Li²⁺ in a spherical cavity with a screening cloud and a Neumann wall: Temple and Lehmann bounds

In atomic units, H = −½∇² − 3/r + 3 − (4/9)r² acts in the 3D continuum region r < 1.5, with ∂ψ/∂r = 0 at r = 1.5. The terms after the first two are the potential of a uniform cloud of charge −3 that fills the ball. Enclose E, the second level with ℓ = 1. Levels are counted within that sector.

Bounds, including intermediate ones, are rounded outwards (lower ones down, upper ones up). Gaps and percentages come from the printed numbers.

If E < ρ ≤ E₃, the third level, then (H − E)(H − ρ) ≥ 0. That gives Temple's E ≥ ⟨H⟩ − variance/(ρ − ⟨H⟩) whenever ⟨H⟩ < ρ. A polynomial with two nodes whose local energy Hψ/ψ is proved to exceed 16.2 shows that E₃ does too. Rounding down, take ρ = 16.

Put r = 1.5x and write the radial function as r f(x). On 0 < x < 1,
  Hf = [−2x f″ − 8f′ − (18 − 27x + 9x³)f]/(9x).
The measure is x⁴ dx, and f needs f′(1) = −f(1). The first three basis functions are
  f₁ = 2 − x,  Hf₁ = −(28/9)/x + 8 − 3x − 2x² + x³
  f₂ = 3x − 2x²,  Hf₂ = −(8/3)/x − 14/9 + 13x − 6x² − 3x³ + 2x⁴
  f₃ = 4x² − 3x³,  Hf₃ = −80/9 + 4x + 18x² − 9x³ − 4x⁴ + 3x⁵
i, j | ⟨fᵢ, fⱼ⟩ | ⟨fᵢ, Hfⱼ⟩ | ⟨Hfᵢ, Hfⱼ⟩
1, 1 | 29/105 | 113/630 | 34313/187110
1, 2 | 1/4 | 167/945 | 32083/124740
2, 2 | 29/126 | 1363/6930 | 63368/135135
1, 3 | 19/84 | 703/4158 | 451427/1621620
2, 3 | 19/90 | 947/4620 | 5470/9009
3, 3 | 97/495 | 187/819 | 24517/27027

The 2×2 secular equation 167805ε² − 1138572ε + 636220 = 0 has roots 0.61443 and 6.1707 (rounded up), so E ≤ 6.1707. Lehmann's vector, which maximizes the Temple bound, is near
  f = 17f₁ − 19f₂ = 34 − 74x + 38x²,
  Hf = −(20/9)/x + 1490/9 − 298x + 80x² + 74x³ − 38x⁴,
with ⟨H⟩ = 90203/14619 ≈ 6.170 and variance 1.839. Subtracting 1.839/9.83 ≈ 0.187 gives E ≥ 5.983.
The 3×3 secular equation ε³ − 23.4768ε² + 115.612ε − 61.9570 ≈ 0 has roots 0.60935, 6.0438 and 16.824 (rounded up), so E ≤ 6.0438. Lehmann's vector is near
  f = 13f₁ − 19f₂ + 5f₃ = 26 − 70x + 58x² − 15x³,
  Hf = (92/9)/x + 802/9 − 266x + 178x² + 25x³ − 58x⁴ + 15x⁵,
with ⟨H⟩ = 745057/123279 ≈ 6.04367 and variance 0.1352. Subtracting 0.1352/9.956 ≈ 0.01358 gives E ≥ 6.0300.

More polynomials close the gap, which is given relative to Δ = E₃ − E ≈ 10.3:
functions | Ritz upper | Temple with Ritz's vector | Lehmann lower | gap/Δ | seconds
2 | 6.18 | 5.98 | 5.98 | 0.019 | 0.003
3 | 6.044 | 6.030 | 6.030 | 0.0014 | 0.005
4 | 6.03951 | 6.03861 | 6.03921 | 2.9e-5 | 0.006
5 | 6.0393617 | 6.0393576 | 6.0393589 | 2.7e-7 | 0.006
7 | 6.03936128174 | 6.03936128121 | 6.03936128137 | 3.6e-11 | 0.04

At ρ = 16, raising the lower bound from 6.030 to 6.03936128137 closes 67% of the 3-function gap.

Local-energy bounds on the lowest level at four values of ℓ:
ℓ | lower | upper
0 | −1.827 | −1.826
1 | 0.609 | 0.610
2 | 2.276 | 2.277
3 | 4.383 | 4.384
So E lies above the lowest levels of ℓ = 0, 1, 2 and 3.